Testing a local energy with a kink for a quadratic-plus-sextic potential on the line

(a) A particle on the line has H = −d²/dx² + V with V = x⁶/4 + x²/4 (ħ²/2m = 1). E₀ is its lowest energy. It is claimed that ξ = exp(|x|/2 − 2x²/3) has Hξ/ξ ≥ C = 13/12 for x ≠ 0, and hence that E₀ ≥ C. Check the argument and its conclusion.
(b) As in (a), with V = x⁶/4 + x²/2, ξ = exp(|x|/2 − 3x²/4 + |x|³/24) and C = 39/32.
(c) As in (a), with V = x⁶/4 + 2x², ξ = exp(|x|/2 − 17x²/16 + |x|³/12) and C = 15/8.

Bounds are rounded outwards (lower ones down, upper ones up). Gaps and percentages come from the rounded numbers as printed.

(a) The ground state has no node, so work among even states. By symmetry all formulas are written for x > 0.

With W = −ξ′/ξ = 4x/3 − 1/2 and U = V + W′ − W²,
  W′ = 4/3 and W² = 16x²/9 − 4x/3 + 1/4
  U = x⁶/4 − 55x²/36 + 4x/3 + 13/12
  U − 13/12 = x⁶/4 − 55x²/36 + 4x/3 = x²(x − 1)²(x²/4 + x/2 + 3/4) + x(x − 41/36)² + 47x/1296 ≥ 0
so the premise is right. But W jumps from 1/2 to −1/2 at the origin, which adds −δ(x) to U. The argument proves only H + δ(x) ≥ 13/12.

The state ψ = e^(−ax²/2) has ⟨xⁿ⁺²⟩/⟨xⁿ⟩ = (n + 1)/(2a), and kinetic energy a/2. So ⟨H⟩ = a/2 + 15/(32a³) + 1/(8a), which has a minimum near a = 1.34, and a = 3/2 gives E₀ ≤ 3/4 + 5/36 + 1/12 = 35/36 < 0.973. That is less than C, so the conclusion is false.

A valid lower bound. For real W(x), integrating ‖ψ′ + Wψ‖² by parts gives H = A†A + U, with A = d/dx + W and U = V + W′ − W² (W(0) = 0 leaves no boundary term). As A†A ≥ 0, E₀ ≥ inf U, and a number lies under U if the difference can be written with no negative term. With W = bx³ + ax, U = (1/4 − b²)x⁶ − 2abx⁴ + (−a² + 3b + 1/4)x² + a, and inf U is largest near a = 0.867 and b = 0.262. For W = 4x³/15 + 13x/15,
  W′ = 4x²/5 + 13/15 and W² = 16x⁶/225 + 104x⁴/225 + 169x²/225
  U = 161x⁶/900 − 104x⁴/225 + 269x²/900 + 13/15
  U − 13/15 = 161x⁶/900 − 104x⁴/225 + 269x²/900 = (161/900)x²(x² − 208/161)² + x²/3220 ≥ 0
so E₀ ≥ 13/15 > 0.866.

So 0.866 ≤ E₀ ≤ 0.973, a gap of 12% of the zero-point energy. Numerically (uncertified) E₀ ≈ 0.9152. On the same scale the lower bound misses it by 5.4%, and the upper by 6.3%. C ≈ 1.0833 lies above the numerical E₀ by 18% of that scale.

(b) With W = −ξ′/ξ = −x²/8 + 3x/2 − 1/2 and U = V + W′ − W²,
  W′ = 3/2 − x/4 and W² = x⁴/64 − 3x³/8 + 19x²/8 − 3x/2 + 1/4
  U = x⁶/4 − x⁴/64 + 3x³/8 − 15x²/8 + 5x/4 + 5/4
  U − 39/32 = (x − 1)²(x⁴/4 + x³/2 + 23x²/32 + 21x/16 + 1/32) + x⁴/64 ≥ 0
so the premise is right. But W jumps from 1/2 to −1/2 at the origin, which adds −δ(x) to U. The argument proves only H + δ(x) ≥ 39/32.

The state ψ = e^(−ax²/2) has ⟨xⁿ⁺²⟩/⟨xⁿ⟩ = (n + 1)/(2a), and kinetic energy a/2. So ⟨H⟩ = a/2 + 15/(32a³) + 1/(4a), which has a minimum near a = 1.39, and a = 3/2 gives E₀ ≤ 3/4 + 5/36 + 1/6 = 19/18 < 1.056. That is less than C, so the conclusion is false.

A valid lower bound. With W = bx³ + ax, U = (1/4 − b²)x⁶ − 2abx⁴ + (−a² + 3b + 1/2)x² + a, and inf U is largest near a = 0.969 and b = 0.238. For W = 13x³/50 + 24x/25,
  W′ = 39x²/50 + 24/25 and W² = 169x⁶/2500 + 312x⁴/625 + 576x²/625
  U = 114x⁶/625 − 312x⁴/625 + 224x²/625 + 24/25
  U − 24/25 = 114x⁶/625 − 312x⁴/625 + 224x²/625 = (114/625)x²(x² − 26/19)² + 8x²/475 ≥ 0
so E₀ ≥ 24/25 = 0.96.

So 0.960 ≤ E₀ ≤ 1.056, a gap of 9.5% of the zero-point energy. Numerically (uncertified) E₀ ≈ 1.0151. On the same scale the lower bound misses it by 5.4%, and the upper by 4.0%. C ≈ 1.2188 lies above the numerical E₀ by 20% of that scale.

(c) With W = −ξ′/ξ = −x²/4 + 17x/8 − 1/2 and U = V + W′ − W²,
  W′ = 17/8 − x/2 and W² = x⁴/16 − 17x³/16 + 305x²/64 − 17x/8 + 1/4
  U = x⁶/4 − x⁴/16 + 17x³/16 − 177x²/64 + 13x/8 + 15/8
  U − 15/8 = x(x − 1)²(x³/4 + 13x²/32 + 31x/64 + 13/8) + 3x⁵/32 + x⁴/64 ≥ 0
so the premise is right. But W jumps from 1/2 to −1/2 at the origin, which adds −δ(x) to U. The argument proves only H + δ(x) ≥ 15/8.

The state ψ = e^(−ax²/2) has ⟨xⁿ⁺²⟩/⟨xⁿ⟩ = (n + 1)/(2a), and kinetic energy a/2. So ⟨H⟩ = a/2 + 15/(32a³) + 1/a, which has a minimum near a = 1.72, and a = 5/3 gives E₀ ≤ 5/6 + 81/800 + 3/5 = 3683/2400 < 1.535. That is less than C, so the conclusion is false.

A valid lower bound. With W = kx³ + bx² + ax, U = (1/4 − k²)x⁶ − 2bkx⁵ − (2ak + b²)x⁴ − 2abx³ + (−a² + 3k + 2)x² + 2bx + a, and inf U is largest near a = 1.54, b = −0.108 and k = 0.236. For W = 23x³/100 − 9x²/80 + 77x/50,
  W′ = 69x²/100 − 9x/40 + 77/50 and W² = 529x⁶/10000 − 207x⁵/4000 + 115369x⁴/160000 − 693x³/2000 + 5929x²/2500
  U = 1971x⁶/10000 + 207x⁵/4000 − 115369x⁴/160000 + 693x³/2000 + 199x²/625 − 9x/40 + 77/50
  U − 188/125 = (x − 1)²[(x − 1/3)²(1971x²/10000 + 567x/1000 + 81/250) + 207x³/20000 + 187x²/32000] + 83x³/80000 + 17x²/6400 ≥ 0
so E₀ ≥ 188/125 = 1.504.

So 1.504 ≤ E₀ ≤ 1.535, a gap of 2.0% of the zero-point energy. Numerically (uncertified) E₀ ≈ 1.5237. On the same scale the lower bound misses it by 1.3%, and the upper by 0.74%. C = 1.875 lies above the numerical E₀ by 23% of that scale.